Temple's inequality by Wick ordering in two dimensions

(a) A particle in two dimensions has H = −∇² + V with V = 2x⁴ − x²y²/5 + y⁴/2 + x² + 4y² (ħ²/2m = 1). E₀ is its lowest energy. Enclose E₀ from the mean and variance of H in a Gaussian.
(b) As in (a), with V = 2x⁴ − x²y²/4 + y⁴/2 + x² + 4y².
(c) As in (a), with V = 2x⁴ − 2x²y² + y⁴/2 + x² + 4y².

Bounds are rounded outwards (lower ones down, upper ones up), and energy variances are rounded up. Gaps and percentages come from the rounded numbers as printed.

(a) The ground state is unchanged by every reversal of coordinates that keeps V; let E₁ be the next such level. With V₀ = 4x² + 4y²,
  V − V₀ = 2(x² − y²/20 − 3/4)² + (99/200)(y² − 5/33)² − 25/22
V₀'s first such excited state is the one that grows as x² times its Gaussian, at 2 + 2 + 4 + 4 = 12, so E₁ ≥ 12 − 25/22 > 54/5 = ρ. If E₁ ≥ ρ, then (H − E₀)(H − ρ) ≥ 0, so a state of mean energy η < ρ and variance σ² gives Temple's bounds η − σ²/(ρ − η) ≤ E₀ ≤ η.

If a Gaussian φ² gives x the variance α, the Wick powers :x²: = x² − α, :x³: = x³ − 3αx and :x⁴: = x⁴ − 6αx² + 3α² are orthogonal, with ⟨(:xⁿ:)²⟩ = n!αⁿ. Mixed powers are their products. In them, the constant term of Hφ/φ is η and the rest gives σ².

Take φ = e^(−x² − y²), with variances (1/4, 1/4). Then
  Hφ/φ = 2x⁴ − x²y²/5 + y⁴/2 − 3x² + 4
    = 2:x⁴: − (1/5):x²y²: + (1/2):y⁴: − (1/20):x²: + (7/10):y²: + 593/160
  σ² = 2²(3/32) + (1/5)²(1/64) + (1/2)²(3/32) + (1/20)²(1/8) + (7/10)²(1/8) ≤ 0.461
with 81% of that from :x⁴:. So η = 593/160 and E₀ ≥ 593/160 − 0.461/(54/5 − 593/160) > 3.641.

So 3.641 ≤ E₀ ≤ 3.707, a gap of 1.8% of the zero-point energy. Numerically (uncertified) E₀ ≈ 3.6810. On the same scale the lower bound misses it by 1.1%, and the upper by 0.71%.

(b) With V₀ = 4x² + 4y²,
  V − V₀ = 2(x² − y²/16 − 3/4)² + (63/128)(y² − 4/21)² − 8/7
V₀'s first such excited state is the one that grows as x² times its Gaussian, at 2 + 2 + 4 + 4 = 12, so E₁ ≥ 12 − 8/7 = 76/7 = ρ.

Take φ = e^(−x² − y²), with variances (1/4, 1/4). Then
  Hφ/φ = 2x⁴ − x²y²/4 + y⁴/2 − 3x² + 4
    = 2:x⁴: − (1/4):x²y²: + (1/2):y⁴: − (1/16):x²: + (11/16):y²: + 237/64
  σ² = 2²(3/32) + (1/4)²(1/64) + (1/2)²(3/32) + (1/16)²(1/8) + (11/16)²(1/8) ≤ 0.459
with 82% of that from :x⁴:. So η = 237/64 and E₀ ≥ 237/64 − 0.459/(76/7 − 237/64) > 3.638.

So 3.638 ≤ E₀ ≤ 3.704, a gap of 1.8% of the zero-point energy. Numerically (uncertified) E₀ ≈ 3.6779. On the same scale the lower bound misses it by 1.1%, and the upper by 0.71%.

(c) With V₀ = 25x²/9 + 25y²/9,
  V − V₀ = 2(x² − y²/2 − 4/9)² + y²/3 − 32/81
V₀'s first such excited state is the one that grows as x² times its Gaussian, at 5/3 + 5/3 + 10/3 + 10/3 = 10, so E₁ ≥ 10 − 32/81 > 48/5 = ρ.

Take φ = e^(−x² − y²), with variances (1/4, 1/4). Then
  Hφ/φ = 2x⁴ − 2x²y² + y⁴/2 − 3x² + 4
    = 2:x⁴: − 2:x²y²: + (1/2):y⁴: − (1/2):x²: + (1/4):y²: + 115/32
  σ² = 2²(3/32) + 2²(1/64) + (1/2)²(3/32) + (1/2)²(1/8) + (1/4)²(1/8) ≤ 0.5
with 75% of that from :x⁴:. So η = 115/32 and E₀ ≥ 115/32 − 0.5/(48/5 − 115/32) > 3.510.

So 3.510 ≤ E₀ ≤ 3.594, a gap of 2.4% of the zero-point energy. Numerically (uncertified) E₀ ≈ 3.5637. On the same scale the lower bound misses it by 1.5%, and the upper by 0.85%.